A two-dimensional acceptor with heavy–light hole mixing

In effective atomic units H = ½p² + 0.3[(p_x² − p_y²)σ_x + 2p_xp_yσ_y] − 2σ_z − 1/r, with Pauli matrices σ for the two hole subbands. Enclose E, the lowest level with F_z = L_z + σ_z = 3, in the 2D continuum.

Bounds are rounded outwards (lower ones down, upper ones up), and each ε up to which W ≥ 0 is proved is rounded down. Gaps and percentages come from the printed numbers.

The bands' inverse masses are 0.4 and 1.6. At p = 0 the states σ_z = 1, −1 have energies −2 and 2, so the lowest edge is E₀ = −2. The kinetic energy is ½p·Gp for a 4×4 matrix G, whose symmetric choice has eigenvalues −0.2, 1 (×2) and 2.2. The momenta commute, so 0.6iε_abσ_z can be added to G_ab for free, which makes them 0.4 (×3) and 2.8.

The kinetic energy is at least 0.2p², and the sector's lowest Coulomb level has n = 5/2, so E ≥ −1/(2·0.4·2.5²) − 2 ≥ −2.20000. From above, the trial function r² e^(−λr) with n, m, spin = 5/2, 2, ↑ has ⟨H⟩ = 0.5λ² − 0.4λ − 2, and λ = 0.4 gives E ≤ −2.08.

To prove E ≥ ε, show that H − ε has no negative eigenvalue. For a share t of the kinetic energy, write H − ε = [t(p² + λ²)/2 − 1/r] + W. The bracket is diagonal in the Sturmians, which are Coulomb functions with the common exponent λ and ⟨1/r⟩ = 1. Its entries are tλn − 1, with n = radial nodes + |m| + ½, so only the first few are negative. W is a sum of squares ‖Xψ‖². Projecting each Xψ on a few Sturmians can only lower it, and leaves a finite matrix (Bazley–Fox).

Take t = 0.39, λ = 0.84 and ε = −2.1376, so that W = ½p·(G − 0.39)p + diag(0.000008, 4.000008). Drop the last term, which is positive. Let c₁ to c₈ be ψ's coefficients on (n, m, spin) = (5/2, 2, ↑), (7/2, 2, ↑), (9/2, 2, ↑), (9/2, 4, ↓), (11/2, 2, ↑), (11/2, 4, ↓), (13/2, 2, ↑), (13/2, 4, ↓). The bracket is nonnegative on all others, and on these it gives
  −0.181c₁² + 0.1466c₂² + 0.4742c₃² + 0.4742c₄² + 0.8018c₅² + 0.8018c₆² + 1.1294c₇² + 1.1294c₈².
Projected on n ≤ 11/2, the term in p·(G − t)p adds
  0.6329(c₁ + 0.4152c₂ − 0.08330c₃ − 1.311c₄ − 0.1555c₅ − 0.5343c₆ − 0.07997c₇ − 0.2172c₈)²
  + 0.7135(c₂ + 0.4213c₃ + 0.07831c₄ − 0.3746c₅ − 1.287c₆ − 0.1926c₇ − 0.5232c₈)²
  + 0.6543(c₃ + 0.1859c₄ + 0.008016c₅ + 0.002276c₆ − 0.4572c₇ − 1.242c₈)²
  + 0.03663(c₄ + 0.2552c₆ − 0.03496c₈)²
  + 0.01255(c₅ + (10√3/61)c₆ + (√2/2)c₇ + (10√15/61)c₈)²
  + 0.03189(c₆ + (√5/5)c₈)²
  + 0.004200(c₇)²
  + 0.02492(c₈)².
The sum has the diagonal 0.452, 0.969, 1.26, 1.63, 0.930, 2.20, 1.31, 2.40. Eliminating c₈ down to c₁ gives the pivots 2.40, 1.22, 2.06, 0.855, 1.55, 0.811, 0.422, 0.0099. With no negative pivots, E ≥ −2.1376.

Now every square is projected on n ≤ N + 1. The upper bound is Rayleigh–Ritz's on n ≤ N, with its own λ, and both are checked in interval arithmetic.
N | functions | λ | t | lower | upper | gap/binding | seconds, given λ
5/2 | 1 | 0.85 | 0.38 | −2.139 | −2.0800 | 0.73 | 0.06
7/2 | 2 | 0.75 | 0.32 | −2.0911 | −2.0800 | 0.14 | 0.05
9/2 | 4 | 0.7 | 0.34 | −2.0836 | −2.08085 | 0.034 | 0.05
13/2 | 8 | 0.7 | 0.33 | −2.08131 | −2.081119 | 0.0024 | 0.05
17/2 | 12 | 0.8 | 0.25 | −2.081181 | −2.0811580 | 2.8e-4 | 0.05
23/2 | 18 | 0.8 | 0.25 | −2.0811675 | −2.08116495 | 3.1e-5 | 0.05
31/2 | 26 | 1 | 0.16 | −2.081165843 | −2.081165681 | 2.0e-6 | 0.08
43/2 | 38 | 1.2 | 0.11 | −2.0811657517 | −2.0811657427 | 1.1e-7 | 0.09
The binding energy obeys 0.0811657427 ≤ E₀ − E ≤ 0.0811657517, and relative gaps use its lower end. The earlier lower bounds fall short of the best upper one by 146% (heaviest mass) and 70% (the worked projection).

At N = 23/2 and λ = 0.8, a small t leaves more Sturmians with tλn < 1, and a large t makes W ≥ 0 fail sooner:
t | 1/(tλ) | W ≥ 0 is proved up to ε = | lower
0.03 | 41.7 | −2.00960 | none found
0.06 | 20.8 | −2.01920 | none found
0.1 | 12.5 | −2.03200 | −2.0811691
0.25 | 5.00 | −2.08000 | −2.0811675
0.32 | 3.91 | −2.10240 | −2.1025

The best Ritz function's moments (uncertified), with the first trial's in brackets, are ⟨1/r⟩ ≈ 0.165 (0.160), ⟨r⟩ ≈ 7.33 (7.50), ⟨p²⟩ ≈ 0.170 (0.160) and ⟨σ_z⟩ ≈ 0.999 (1.00). The weights of abs(m) = 2 and 4 are 0.99971 and 2.9e-4.

Other levels, bounded the same way:
sector | level | lower | upper | level − E ≥ | ≤
F_z = 1 | 1 | −4.60078 | −4.60024 | −2.51962 | −2.51907
F_z = 0 | 1 | −2.236883 | −2.236881 | −0.155718 | −0.155715
F_z = 2 | 1 | −2.234306 | −2.234304 | −0.153141 | −0.153138

The sector's lowest level of H + gσ_z is concave in g, and its slope is the mean ⟨σ_z⟩. So the chords between lower bounds at ±g and E ≤ −2.0811657427 enclose that mean.
g | lower at g | lower at −g | mean ≥ | ≤
0.6 | −1.4816737403 | −2.6808942560 | 0.99915 | 0.99955
0.06 | −2.0212022480 | −2.1411314050 | 0.999391 | 0.999428
0.006 | −2.0751693013 | −2.0871622235 | 0.9994069 | 0.9994135